Moment bounds for a ligand-centred triangle of three spin-1/2 ions, with a hole

The cluster has five orbitals and six electrons, with model parameters in eV:
- ions A, B and C: orbital d₁ at ε = −6; U = 8
- ligand L: orbitals x and y at ε = −8; U = 4, J = 0.8
Each atom has Σ εᵢnᵢ + U Σ nᵢ↑nᵢ↓, plus Kanamori's (U − 5J/2)nᵢnⱼ − 2J Sᵢ·Sⱼ + J(c†ᵢ↑c†ᵢ↓cⱼ↓cⱼ↑ + h.c.) for each pair of its orbitals. The hopping −t Σσ (c†ᵢσ cⱼσ + h.c.) has t = 0.8 for A(d₁)–L(x); t = −0.4 for B(d₁)–L(x) and C(d₁)–L(x); t = 0.69 for B(d₁)–L(y); t = −0.69 for C(d₁)–L(y).

E(S) is this finite model's lowest energy with total spin S, measured from −34 eV, the rounded minimum without hopping. Do high-degree operators on single atoms or bilinears between atoms give the better lower bound?

Bounds are rounded outwards (lower ones down, upper ones up). Gaps and percentages come from the printed numbers.

Writing n(s) for n electrons with spin s, the interacting atoms have these lowest energies at and near their fillings:
- A, B and C: 0(0) at 0; 1(1/2) at −6; 2(0) at −4
- L: 1(1/2) at −8; 2(0) at −12.8; 2(1) at −14.4; 3(1/2) at −16; 4(0) at −16

Without hopping, a lowest state has 1(1/2) on A, 1(1/2) on B, 1(1/2) on C and 3(1/2) on L, at −6 − 6 − 6 − 16. With it, numerical eigenvectors give E(0) ≤ −0.8646, E(1) ≤ −0.7317 and E(2) ≤ −0.2493. For certified lower bounds we minimize ⟨H⟩ over symmetric moments that make ⟨X†Y⟩ positive semidefinite for X and Y in one list for the whole cluster, in a state annihilated by Σnᵢ − 6, by the total Sᶻ − S and S⁺, and by operators that lead to an impossible sector. The list always has 1, c, c† and the bilinears within each atom.

One route adds the bilinears between atoms, which gives the D, Q and G conditions. The other makes each interacting atom's density matrix positive, and adds the spin-½ parts of its cubic operators c†cc and quintic ones c†c†ccc, with adjoints, in which just one orbital, a hopping one, appears an odd number of times. For example, with L's orbitals numbered in order, the commutator of c₁↑ with that atom's energy is −8c₁↑ + 4n₁↓c₁↑ + 1.6n₂↑c₁↑ + 2.4n₂↓c₁↑ − 0.8S⁻₂c₁↓ + 0.8c†₁↓c₂↓c₂↑. Spin dressing adds Sᶻc↑ + S⁻c↓, with an ion's spin and another atom's hopping electron.

constraints | moments for each S | seconds | E(0) ≥ | E(1) ≥ | E(2) ≥ | gap/|E(0)|
atomic density matrices | 65, 130, 130 | 0.2 | −3.388 | −2.766 | −0.2495 | 292%
those + cubic | 128, 256, 256 | 0.4 | −1.378 | −1.097 | −0.2494 | 59%
those + cubic + quintic | 176, 352, 352 | 0.6 | −1.251 | −1.057 | −0.2494 | 45%
DQG | 190, 465, 465 | 0.9 | −0.9632 | −0.7347 | −0.2494 | 11%
DQG + atomic density matrices | 194, 472, 472 | 2.8 | −0.9632 | −0.7347 | −0.2494 | 11%
both routes | 269, 622, 622 | 3.4 | −0.9604 | −0.7345 | −0.2494 | 11%
both + spin dressing | 461, 1045, 1045 | 9.2 | −0.8882 | −0.7343 | −0.2494 | 2.7%

For the singlet, which hopping takes down to −0.865 eV, the atomic route leaves 3.9 times the gap that DQG does. The trial states put the triplet 132.9 meV above the singlet, and the table proves at least 130.3 meV. These are some uncertified optimal moments for S = 0, each rounded on its own, where a hop is Σσ (c†c + h.c.).

mean of | first row | with cubic | DQG | last row | trial state, symmetrized
electrons in A(d₁) | 1.000 | 1.034 | 1.036 | 1.028 | 1.023
electrons in B(d₁) | 1.000 | 1.034 | 1.036 | 1.028 | 1.023
electrons in C(d₁) | 1.000 | 1.034 | 1.036 | 1.028 | 1.023
electrons in L(x) | 1.499 | 1.449 | 1.444 | 1.456 | 1.463
electrons in L(y) | 1.501 | 1.450 | 1.448 | 1.461 | 1.467
spin squared on A | 0.750 | 0.700 | 0.703 | 0.706 | 0.710
spin squared on B | 0.750 | 0.700 | 0.703 | 0.706 | 0.710
spin squared on C | 0.750 | 0.700 | 0.703 | 0.706 | 0.710
hop A(d₁)–L(x) | 1.415 | 0.957 | 0.726 | 0.712 | 0.691
hop B(d₁)–L(x) | −0.707 | −0.479 | −0.362 | −0.355 | −0.344
hop B(d₁)–L(y) | 1.224 | 0.828 | 0.626 | 0.613 | 0.595
hop C(d₁)–L(x) | −0.707 | −0.479 | −0.362 | −0.355 | −0.344
spin product of A and B | −0.252 | −0.220 | −0.208 | −0.222 | −0.227

Scaling every hopping changes the comparison as follows, leaving out S = 2 (within 1 meV throughout).

S | factor | E(S) ≤ | with cubic | gap | DQG | gap
0 | 0.25 | −0.0566 | −0.1064 | 88% | −0.0669 | 18%
0 | 0.5 | −0.2242 | −0.404 | 80% | −0.2620 | 17%
0 | 2 | −3.0739 | −4.015 | 31% | −3.200 | 4.1%
0 | 4 | −9.3332 | −10.253 | 9.9% | −9.4011 | 0.73%
1 | 0.25 | −0.048535 | −0.0766 | 58% | −0.048594 | 0.12%
1 | 0.5 | −0.19168 | −0.307 | 60% | −0.19213 | 0.23%
1 | 2 | −2.5362 | −3.265 | 29% | −2.5465 | 0.41%
1 | 4 | −7.4367 | −8.353 | 12% | −7.4456 | 0.12%